The spectral gap from a supersymmetric partner

(a) On the line let W = (1/4) tanh³x + 4 tanh x + 3/4 and H₋ = −d²/dx² + W² − W′. Bound the gap Δ above its ground state.
(b) As in (a), with W = (1/4) tanh³x + 4 tanh x + 1.
(c) As in (a), with W = (1/4) tanh³x + 4 tanh x + 3/2.

Bounds are rounded outwards (lower ones down, upper ones up). Percentages come from the rounded numbers as printed.

(a) With Q = d/dx + W, H₋ = Q†Q annihilates the normalizable exp(−∫W). QQ† has the same spectrum without that zero, so Δ is the lowest level of H = QQ† = −d²/dx² + V, with V = W² + W′. Put t = tanh x ∈ (−1, 1), so that t′ = 1 − t² and V = t⁶/16 + 5t⁴/4 + 3t³/8 + 51t²/4 + 6t + 73/16, which tends to 49/4 on the left and 25 on the right.

The Bakry–Émery bound Δ ≥ inf 2W′ says nothing, as 2W′ = −3t⁴/2 − 13t²/2 + 8 gets down to 0.

For real w(x), integrating ‖ψ′ + wψ‖² by parts gives H = A†A + U, with A = d/dx + w and U = V + w′ − w². As A†A ≥ 0, Δ ≥ inf U, and a number lies under U if the difference can be written with no negative term.

With w = at, U = t⁶/16 + 5t⁴/4 + 3t³/8 + (−a² − a + 51/4)t² + 6t + a + 73/16, and inf U is largest near a = 2.05. For w = 2t,
  w′ = 2 − 2t² and w² = 4t²
  U = t⁶/16 + 5t⁴/4 + 3t³/8 + 27t²/4 + 6t + 105/16
  U − 26/5 = (720/109)(t + 109/240)² + (109/448)t²(t + 84/109)² + t⁶/16 + 451t⁴/448 ≥ 0
so Δ ≥ 26/5 = 5.2.

No orthogonality is needed for an upper bound on the partner. Take ψ = φ = e^(−x) sech³x, so that ψ′/φ = −3t − 1. Averaging over the normalized φ², (n + 6)⟨tⁿ⁺¹⟩ = n⟨tⁿ⁻¹⟩ − 2⟨tⁿ⟩, so ⟨t⟩ = −1/3, ⟨t²⟩ = 5/21, ⟨t³⟩ = −1/7, ⟨t⁴⟩ = 1/9 and ⟨t⁶⟩ = 5/77. Then
  kinetic = ⟨9t² + 6t + 1⟩ = 15/7 − 2 + 1 = 8/7
  potential = ⟨t⁶/16 + 5t⁴/4 + 3t³/8 + 51t²/4 + 6t + 73/16⟩ = 5/1232 + 5/36 − 3/56 + 85/28 − 2 + 73/16 = 7883/1386
and Δ ≤ 8/7 + 7883/1386 = 9467/1386 < 6.831.

So 5.200 ≤ Δ ≤ 6.831, a gap of 24% of Δ itself. Numerically (uncertified) Δ ≈ 6.8107. On the same scale the lower bound misses it by 24%, and the upper by 0.30%.

(b) Put t = tanh x ∈ (−1, 1), so that t′ = 1 − t² and V = t⁶/16 + 5t⁴/4 + t³/2 + 51t²/4 + 8t + 5, which tends to 169/16 on the left and 441/16 on the right.

The Bakry–Émery bound Δ ≥ inf 2W′ says nothing, as 2W′ = −3t⁴/2 − 13t²/2 + 8 gets down to 0.

With w = at², U = t⁶/16 + (5/4 − a²)t⁴ + (1/2 − 2a)t³ + 51t²/4 + (2a + 8)t + 5, and inf U is largest near a = −2.40. For w = −2t²,
  w′ = 4t³ − 4t and w² = 4t⁴
  U = t⁶/16 − 11t⁴/4 + 9t³/2 + 51t²/4 + 4t + 5
  U − 55/12 = (t + 1/5)²[(1/16)t²(t − 1/5)² + (t + 1)(8343/1000 − 549t/200) + 511/400] + (t − 1/20)² + (697t/25000 + 2201/75000) ≥ 0
so Δ ≥ 55/12 > 4.583.

Take ψ = φ = e^(−3x/2) (sech x)^(7/2), so that ψ′/φ = −7t/2 − 3/2. Averaging over the normalized φ², (n + 7)⟨tⁿ⁺¹⟩ = n⟨tⁿ⁻¹⟩ − 3⟨tⁿ⟩, so ⟨t⟩ = −3/7, ⟨t²⟩ = 2/7, ⟨t³⟩ = −4/21, ⟨t⁴⟩ = 1/7 and ⟨t⁶⟩ = 20/231. Then
  kinetic = ⟨49t²/4 + 21t/2 + 9/4⟩ = 7/2 − 9/2 + 9/4 = 5/4
  potential = ⟨t⁶/16 + 5t⁴/4 + t³/2 + 51t²/4 + 8t + 5⟩ = 5/924 + 5/28 − 2/21 + 51/14 − 24/7 + 5 = 175/33
and Δ ≤ 5/4 + 175/33 = 865/132 < 6.554.

So 4.583 ≤ Δ ≤ 6.554, a gap of 30% of Δ itself. Numerically (uncertified) Δ ≈ 6.5351. On the same scale the lower bound misses it by 30%, and the upper by 0.29%.

(c) Put t = tanh x ∈ (−1, 1), so that t′ = 1 − t² and V = t⁶/16 + 5t⁴/4 + 3t³/4 + 51t²/4 + 12t + 25/4, which tends to 121/16 on the left and 529/16 on the right.

The Bakry–Émery bound Δ ≥ inf 2W′ says nothing, as 2W′ = −3t⁴/2 − 13t²/2 + 8 gets down to 0.

With w = at², U = t⁶/16 + (5/4 − a²)t⁴ + (3/4 − 2a)t³ + 51t²/4 + (2a + 12)t + 25/4, and inf U is largest near a = −1.74. For w = −3t²/2,
  w′ = 3t³ − 3t and w² = 9t⁴/4
  U = t⁶/16 − t⁴ + 15t³/4 + 51t²/4 + 9t + 25/4
  U − 839/192 = (t + 1/2)²[(1/16)t²(t − 1/2)² + (t + 1)(91/16 − 31t/32) + 79/64] + (345/256)(t + 1/3)² ≥ 0
so Δ ≥ 839/192 > 4.369.

Take ψ = φ = e^(−2x) (sech x)^(7/2), so that ψ′/φ = −7t/2 − 2. Averaging over the normalized φ², (n + 7)⟨tⁿ⁺¹⟩ = n⟨tⁿ⁻¹⟩ − 4⟨tⁿ⟩, so ⟨t⟩ = −4/7, ⟨t²⟩ = 23/56, ⟨t³⟩ = −13/42, ⟨t⁴⟩ = 83/336 and ⟨t⁶⟩ = 229/1344. Then
  kinetic = ⟨49t²/4 + 14t + 4⟩ = 161/32 − 8 + 4 = 33/32
  potential = ⟨t⁶/16 + 5t⁴/4 + 3t³/4 + 51t²/4 + 12t + 25/4⟩ = 229/21504 + 415/1344 − 13/56 + 1173/224 − 48/7 + 25/4 = 101429/21504
and Δ ≤ 33/32 + 101429/21504 < 5.749.

So 4.369 ≤ Δ ≤ 5.749, a gap of 24% of Δ itself. Numerically (uncertified) Δ ≈ 5.7356. On the same scale the lower bound misses it by 24%, and the upper by 0.23%.